Weighted cluster bounds for the Hubbard model on a chain with four-rings, hexagons and five sites per cell at n = 1

Spin-½ electrons move on an infinite one-dimensional lattice with sites A, B, C, D and E in each cell. Each cell's bonds, with the far end's cell offset in brackets, are of four types:
  α: A–E
  β: B–D, C–D
  γ: B–E, E–C(1)
  δ: A–E(1), E–A(1)
Coordination numbers are 3 for A, 2 for B, C and D, and 5 for E.

  H = −Σ_bonds t T_ij + Σ_sites (U/2) q_i²,

with T_ij = Σ_σ (c†_iσ c_jσ + h.c.) and q_i = n_i − 1. Here t = 1 and U = 4. There is n = 1 electron per site, and e is the ground-state energy per site. How well do clusters of 2 to 7 sites, and stars, bound e from below?

Bounds are rounded outwards (lower ones down, upper ones up), and levels are rounded down unless marked “about”. Unless stated otherwise, gaps and percentages come from the printed numbers.

Single bonds. Sharing each site's terms equally among its bonds writes H as a sum of two-site operators h.
  α, 1 per cell (1 = A, 2 = E): h = −T_12 + (2/3) q_1² + 0.4 q_2². With N = 0 to 4 electrons the lowest levels are 16/15, 8/15 − (1/15)√229 ≥ −0.4756, 8/15 − (2/15)√241 ≥ −1.5366, 8/15 − (1/15)√229 ≥ −0.4756 and 16/15.
  β, 2 per cell (1 = B, 2 = D): h = −T_12 + (q_1² + q_2²). The levels are 2, 0, 1 − √5 ≥ −1.2361, 0 and 2.
  γ, 2 per cell (1 = B, 2 = E): h = −T_12 + q_1² + 0.4 q_2². The levels are 1.4, 0.7 − 0.1√109 ≥ −0.3441, 0.7 − 0.1√449 ≥ −1.4190, 0.7 − 0.1√109 ≥ −0.3441 and 1.4.
  δ, 2 per cell (1 = A, 2 = E): the same h as α.
The minima add, so e ≥ [−1.5366 + 2 × (−1.2361) + 2 × (−1.419) + 2 × (−1.5366)]/5 = −1.9840.

Stars. Give each site its own terms and half of each of its bonds. Its neighbours then enter through a single orbital 2, with hopping ½√(Σt²).
  A: Σt² = 3 × 1², so h = −√0.75 T_12 + 2 q_1², with lowest level −1 at N = 2.
  B and C: Σt² = 2 × 1², so h = −√0.5 T_12 + 2 q_1², with lowest level 1 − √3 ≥ −0.7321 at N = 2.
  D: Σt² = 2 × 1², so h = −√0.5 T_12 + 2 q_1², with lowest level 1 − √3 ≥ −0.7321 at N = 2.
  E: Σt² = 5 × 1², so h = −√1.25 T_12 + 2 q_1², with lowest level 1 − √6 ≥ −1.4495 at N = 2.
So e ≥ [−1.0000 + 2 × (−0.7321) − 0.7321 − 1.4495]/5 ≥ −0.9292.

Upper bounds come from trial states. Uncorrelated sites, filled at random so as to minimize just the on-site terms, have energy 0. A Hartree–Fock state (local spins up to 0.39, a net spin of 0.10 per site) gives e ≤ −0.6071. Matrix-product states of bond dimension 16, 40 and 100 give e ≤ −0.6414, −0.6858 and −0.6926, the last with Sᶻ = 1/2 per cell. A gap is the distance from a lower bound to −0.6926, relative to the energy 0.6926 gained over the uncorrelated sites.

Anderson's clusters. Averaging a ground state over the lattice's symmetries keeps its energy and gives equivalent terms equal means. The equivalent sites are B ~ C. So if a cluster operator h has the same total coefficient, for each type of term, as one cell of H, then 5e = ⟨h⟩, which is at least the lowest level λ of h over all sectors of particle number and Sᶻ. Particle–hole symmetry makes a chemical potential unnecessary. A cluster's means refer to the lowest state of h, or to a mixture if there are several. Several clusters (I, II, …) may share h, and then their λ add. In equal sharing, each of them counts once for every symmetric copy that it has per cell. The table gives the lower bound on e when each total is shared equally, and when the shares are optimized. Sites are named by position, so B1 is site B of cell 1.
row | sites | shape | bonds | largest sector | equal weights | optimized | gap | seconds
(a) | A0 B0 E0; B0 C0 D0; A0 B1 E1 | path; path; path | 1α 1γ; 2β; 1γ 1δ | 9 | −1.3659 | −1.3347 | 93% | <0.1
(b) | B0 D0 E0; A0 E0 E1 | path; path | 1β 1γ; 1α 1δ | 9 | −1.3102 | −1.2763 | 84% | <0.1
(c) | A0 B0 D0 E0; A0 E0 A1 E1 | path; 4-ring | 1α 1β 1γ; 2α 2δ | 36 | −1.3290 | −1.1981 | 73% | <0.1
(d) | A0 B0 D0 E0; E0 A1 E1 E2 | path; star | 1α 1β 1γ; 1α 2δ | 36 | −1.2074 | −1.0882 | 57% | <0.1
(e) | A0 E0 A1 C1 D1 | tree | 1α 1β 1γ 1δ | 100 | −1.1547 | −1.1158 | 61% | <0.1
(f) | A0 E0 C1 D1 E1 | path | 1α 1β 1γ 1δ | 100 | −1.2535 | −1.2482 | 80% | <0.1
(g) | A0 E0 B1 C1 D1 E1 | 6-ring | 1α 2β 2γ 1δ | 400 | −1.1278 | −1.0843 | 57% | 0.2
(h) | A0 E0 A1 B1 C1 D1 E1 | 4-ring, two 6-rings | 2α 2β 2γ 2δ | 1225 | −0.9392 | −0.9392 | 36% | 0.2
(i) | E0 A1 B1 C1 D1 E1 E2 | 6-ring, one dangling site | 1α 2β 2γ 2δ | 1225 | −0.9842 | −0.9657 | 39% | 0.8
With equal weights (c) and (f) each lose to some smaller cluster. No row reaches the star bound.

Number the sites as listed, from 1. Row (a) has bonds α 13, γ 23 in I, β 13 23 in II and γ 23, δ 13 in III. Its optimized weights round to
  h on I = −T_13 − 0.67 T_23 + 0.67 q_1² + 0.53 q_2² + 0.67 q_3².
  h on II = −2(T_13 + T_23)/2 + 2.4(q_1² + q_2²)/2 + 2 q_3².
  h on III = −1.33 T_23 − 2 T_13 + 1.33 q_1² + 1.07 q_2² + 1.33 q_3².
With 0, 1, 2, … electrons the lowest levels are about 1.87, 0.02, −1.41, −1.742, −1.41, 0.02, 1.87 on I; 4.40, 1.33, −0.71, −1.452, −0.71, 1.33, 4.40 on II; 3.73, 0.03, −2.81, −3.479, −2.81, 0.03, 3.73 on III. The proved minima give e ≥ [−1.7419 − 1.4519 − 3.4795]/5 ≥ −1.3347.

Row (d) has bonds α 14, β 23, γ 24 in I and α 23, δ 12 24 in II. Its optimized weights round to
  h on I = −0.29 T_14 − 2 T_23 − 2 T_24 − 0.13 q_1² + 4 q_2² + 2 q_3² + 1.47 q_4².
  h on II = −0.71 T_23 − 2(T_12 + T_24)/2 + 2.13 q_2² + 0.58(q_1² + q_4²)/2 − 0.05 q_3².
The levels are about 7.34, 1.42, −2.25, −3.315, −3.313, −3.315, −2.25, 1.42, 7.34 on I; 2.66, −0.37, −1.95, −2.129, −2.127, −2.129, −1.95, −0.37, 2.66 on II. The proved minima give e ≥ [−3.3149 − 2.1288]/5 ≥ −1.0888. A separate certificate, not shown, has less rounded coefficients, and its own minima over all particle numbers give −1.0882.

Row (g) has bonds α 12, β 35 45, γ 24 36, δ 16. Its optimized weights round to
  h = −T_12 − 1.51 T_35 − 0.49 T_45 − 0.04 T_24 − 1.96 T_36 − 2 T_16 + 2 q_1² + 3.79 q_3² + 0.21 q_4² + 2 q_5² + 0.1 q_2² + 1.9 q_6².
The levels are about 10.00, 4.22, −0.28, −2.87, −4.77, −5.14, −5.421, −5.14, −4.77, −2.87, −0.28, 4.22, 10.00. The proved minimum gives e ≥ −5.4215/5 = −1.0843.

Row (i) has bonds α 26, β 35 45, γ 14 36, δ 12 27. In its certificate, h is the sum over rows of the coefficient times the average of the operators.
operators | equal share | mean at equal shares (uncertified) | optimized coefficient, rounded
T_ij on β bonds, total −2:
  T_35 | 1/2 | 1.02 | −0.91
  T_45 | 1/2 | 1.02 | −1.09
T_ij on γ bonds, total −2:
  T_14 | 1/2 | 1.26 | −1.16
  T_36 | 1/2 | 1.26 | −0.84
T_ij on δ bonds, total −2:
  T_12 | 1/2 | 0.99 | −1.2
  T_27 | 1/2 | 1.12 | −0.8
q_i² on B and C, total 4:
  q_3² | 1/2 | 0.27 | 1.7
  q_4² | 1/2 | 0.27 | 2.3
q_i² on E, total 2:
  q_1² | 1/3 | 0.32 | 1.22
  q_6² | 1/3 | 0.32 | 0.87
  q_7² | 1/3 | 0.20 | −0.09
The terms that leave no choice add −T_26 + 2 q_2² + 2 q_5².
The levels are about 10.00, 6.05, 2.51, −0.03, −2.08, −3.70, −4.829, −4.828, −4.829, −3.70, −2.08, −0.03, 2.51, 6.05, 10.00. The proved minimum gives e ≥ −4.8286/5 ≥ −0.9658. A separate certificate with less rounded coefficients gives −0.9657. Equal weights let ⟨T_27⟩ exceed ⟨T_12⟩ by 0.13, and the optimum brings both to about 1.05.

Reweighting (i) gains 0.0185, or 6.3% of its gap at equal weights. By the unrounded bounds of separate runs, reweighting only q_i² gives 45% of that gain and only T_ij gives 3%.

The gap 0.2731 of (i) splits among the terms of H by the difference of their uncertified means:
term | coefficient per site | mean in the bound | in the best trial state | part of the gap
T_ij on α bonds | −0.2 | 1.014 | 0.659 | 0.071
T_ij on β bonds | −0.4 | 1.039 | 1.055 | −0.006
T_ij on γ bonds | −0.4 | 1.200 | 0.789 | 0.164
T_ij on δ bonds | −0.4 | 1.052 | 0.685 | 0.147
q_i² on A | 0.4 | 0.333 | 0.203 | −0.052
q_i² on B and C | 0.8 | 0.255 | 0.198 | −0.046
q_i² on D | 0.4 | 0.232 | 0.219 | −0.005
q_i² on E | 0.4 | 0.3086 | 0.3094 | 0.0003

Result: −0.9292 ≤ e ≤ −0.6926, a gap of 34%. The lower bound comes from the stars, as worked above. The best mean-field energy found, −0.6071, is too high by 0.0855 to 0.3221.